Sums of squares for the gap of a 5-state chain with a matrix-product ground state

On an infinite chain with the states |0⟩, |1⟩, |2⟩, |3⟩, |4⟩, Ω has amplitudes ⋯A(s₁)A(s₂)⋯, where
A(0) = [[0,1,0], [0,0,2], [1,0,0]]
A(1) = [[2,0,0], [0,−1,0], [0,0,−2]]
A(2) = [[0,0,2], [−1,0,0], [0,1,0]]
A(3) = [[1,0,0], [0,2,0], [0,0,2]]
A(4) = [[0,1,0], [0,0,−1], [1,0,0]]
In H = Σhᵢ, each h projects 2 adjacent sites on the kernel of their density matrix in Ω. Bound the bulk gap Δ.

All bounds are rounded outwards (lower ones down, upper ones up). The percentage width comes from the printed bounds, as does the percentage after “at least”, which is rounded down.

The entries of A(s₁)A(s₂) give the 2-site states that occur in Ω:
(1,1): −|02⟩ + 4|11⟩ + 2|13⟩ + 2|20⟩ + 2|24⟩ + 2|31⟩ + |33⟩ − |42⟩
(1,2): −|01⟩ + 2|03⟩ + 2|10⟩ + 2|14⟩ + 2|22⟩ + |30⟩ + |34⟩ − |41⟩ + 2|43⟩
(1,3): 2|00⟩ − |04⟩ + 4|12⟩ − 4|21⟩ + 4|23⟩ + 2|32⟩ + 2|40⟩ − |44⟩
(2,1): 2|00⟩ + 2|04⟩ + |12⟩ − 2|21⟩ − |23⟩ − 2|32⟩ − |40⟩ − |44⟩
(2,2): 2|02⟩ + |11⟩ − 2|13⟩ − |20⟩ − |24⟩ − 2|31⟩ + 4|33⟩ − |42⟩
(2,3): −4|01⟩ + 4|03⟩ − 2|10⟩ + |14⟩ − 2|22⟩ + 4|30⟩ − 2|34⟩ + 2|41⟩ − 2|43⟩
(3,1): 2|01⟩ + |03⟩ − 2|10⟩ − 2|14⟩ − |22⟩ + 2|30⟩ + 2|34⟩ + 2|41⟩ + |43⟩
(3,2): |00⟩ + |04⟩ − 2|12⟩ − |21⟩ + 2|23⟩ + 2|32⟩ + |40⟩ + |44⟩
(3,3): 2|02⟩ + 4|11⟩ − 4|13⟩ + 2|20⟩ − |24⟩ − 4|31⟩ + 4|33⟩ + 2|42⟩
They span 9 of 25 dimensions. Products of length 2 span all 3×3 matrices and 3 sites have exactly 9 zero-energy states. So on any longer stretch those differ only by their end indices, and Ω is the infinite chain's only one. The range of h, split into the parts P that it does not mix, is the orthogonal complement, spanned by these vectors:
P₁: |00⟩ − |04⟩ − |40⟩ + |44⟩; |04⟩ + |12⟩ + |21⟩ + |23⟩ − |40⟩ + |44⟩; |00⟩ + |21⟩ − |32⟩ + 2|40⟩; |04⟩ + |12⟩ − 2|23⟩ + |32⟩ + 2|40⟩ + |44⟩; 2|00⟩ + 2|21⟩ + |32⟩ − 2|44⟩
P₂: |01⟩ + |03⟩ − |41⟩ − |43⟩; |01⟩ + |30⟩ − |34⟩ − |41⟩; |01⟩ − |03⟩ + 2|14⟩ − |22⟩ + |30⟩; |01⟩ + 2|10⟩ − |22⟩ + |30⟩ − |43⟩; |03⟩ − 2|22⟩ − |30⟩ − |41⟩ + |43⟩; |01⟩ + |03⟩ + |10⟩ − |30⟩ − 2|34⟩ + 2|41⟩ + |43⟩
P₃: |13⟩ − |31⟩; |02⟩ + |11⟩ − |20⟩ − |33⟩; |02⟩ − |11⟩ + 2|20⟩ − |42⟩; |02⟩ − |20⟩ + 2|24⟩ + |42⟩; |02⟩ + 2|13⟩ − 2|24⟩ + |31⟩ + |33⟩ + 2|42⟩

The transfer map E(X) = ΣA(s)XA(s)ᵀ is [[5,2,4], [1,5,5], [2,1,8]] on X₁₁,X₂₂,X₃₃ and [[0,1,−2], [−1,6,1], [2,2,−2]] on X₁₂,X₂₃,X₃₁ (likewise transposed). From (x − 11)(x² − 7x + 13)(x³ − 4x² − 9x − 28)² = 0 its top eigenvalue is λ = 11, with left eigenvector L = diag(13, 10, 34) and right R = diag(1, 1, 1). The next in modulus is 6.19, so the correlation length is 1.74.

One site has density matrix [[87,0,0,0,27], [0,198,0,−130,0], [0,0,96,0,0], [0,−130,0,189,0], [27,0,0,0,57]]/627. A single mode Σₓe^(ikx)(Oₓ − ⟨O⟩)Ω is orthogonal to Ω, so Δ is at most its energy f/S, where f and S are the Fourier sums over all x of ⟨O₀†HOₓ⟩ and of the connected Cₓ = ⟨O₀†Oₓ⟩. Cₓ and S come from unrounded values. The 9 best distinct bounds from the |s⟩⟨t|, with k the best multiple of π/2 or π/3 for each O:
O | ⟨O⟩ | C₀, C₁, C₂ | f | k | S | Δ ≤
|0⟩⟨1| | 0 | 6/19, −82/6897, 0.0153 | 0.3481 − 0.08079 cos k | 0 | 0.3487 | 0.767
|0⟩⟨3| | 0 | 63/209, 254/6897, 0.0214 | 0.3175 − 0.02677 cos k | 0 | 0.4635 | 0.628
|1⟩⟨0| | 0 | 29/209, −82/6897, 0.0153 | 0.1452 − 0.01777 cos k | 0 | 0.1717 | 0.743
|1⟩⟨4| | 0 | 1/11, −142/6897, 78/25289 | 0.0927 − 0.0269 cos k | π | 0.139 | 0.861
|2⟩⟨3| | 0 | 63/209, 260/6897, 0.0148 | 0.2963 + 0.03116 cos k | 0 | 280/627 | 0.734
|3⟩⟨0| | 0 | 29/209, 254/6897, 0.0214 | 0.14120 + 0.0076877 cos k | 0 | 0.30078 | 0.496
|3⟩⟨1| | −130/627 | 0.273, 0.0492, 0.0147 | 0.318 + 0.0175 cos k | 0 | 0.411 | 0.817
|3⟩⟨2| | 0 | 32/209, 260/6897, 0.0148 | 0.158 + 0.0273 cos k | 0 | 17/57 | 0.622
|3⟩⟨3| | 63/209 | 0.211, 52/3971, 0.00384 | 0.290 − 0.0866 cos k | 0 | 0.247 | 0.824
Optimizing a plane wave of one tensor B that replaces the A's on 1, 2, 3 sites (36, 180, 900 parameters, 6 s) gives Δ ≤ 0.101, 0.0924, 0.0913 at k = 0.

Lower bounds. Let εₘ be the least nonzero level of m consecutive terms with open ends. Terms more than 1 apart commute, so their products are ≥ 0, and ‖h‖ ≤ 1. Squaring the block and adding its translates, as Knabe did, then gives Δ ≥ (mεₘ − 1)/(m − 1), which no length below makes positive. More flexibly, a semidefinite program makes Σᵢⱼhᵢhⱼ/(m − |i − j|) − γΣhᵢ/m + Y⊗1 − 1⊗Y ≥ 0 on the block, where Y acts on the excited states of m − 1 terms, within each class of strings that they connect. Over all translates Y cancels and only distant products are missing, so H² ≥ γH and Δ ≥ γ.
m | largest matrix | εₘ ≥ | unknowns in Y | γ | seconds
2 | 42 | 0.1332 | 51 | fails (≈ −0.36) | 0.06
3 | 209 | 0.1636 | 2301 | 0.0566 | 6

What mattered at m = 3. Each version of that inequality is limited by a worst block state (uncertified), whose products at distance 0, 1, … add up to about the best γ, in units of its energy. With Y = 0 it has 17, 53, 30% of its energy on successive terms, whereas Y forces equal shares.
version | % of its energy in the leading parts of h | products by distance | γ
Y = 0 | P₃: 47, P₂: 30, P₁: 23 | 1.000, −1.272, 0.070 | none
no products beyond distance 1 | P₃: 38, P₂: 35, P₁: 27 | 1.000, −1.115 | none
full | P₂: 38, P₃: 33, P₁: 29 | 1.0000, −1.0008, 0.0574 | 0.0566
The best trial state puts 27, 39, 34% of its energy in P₁, P₂, P₃.

So 0.0566 ≤ Δ ≤ 0.0913, a width of 38% of the upper bound. The level ε₃ exceeds Δ by at least 79%. A ring of 6 sites has gap 0.0950 (uncertified), but these bounds are for the infinite chain.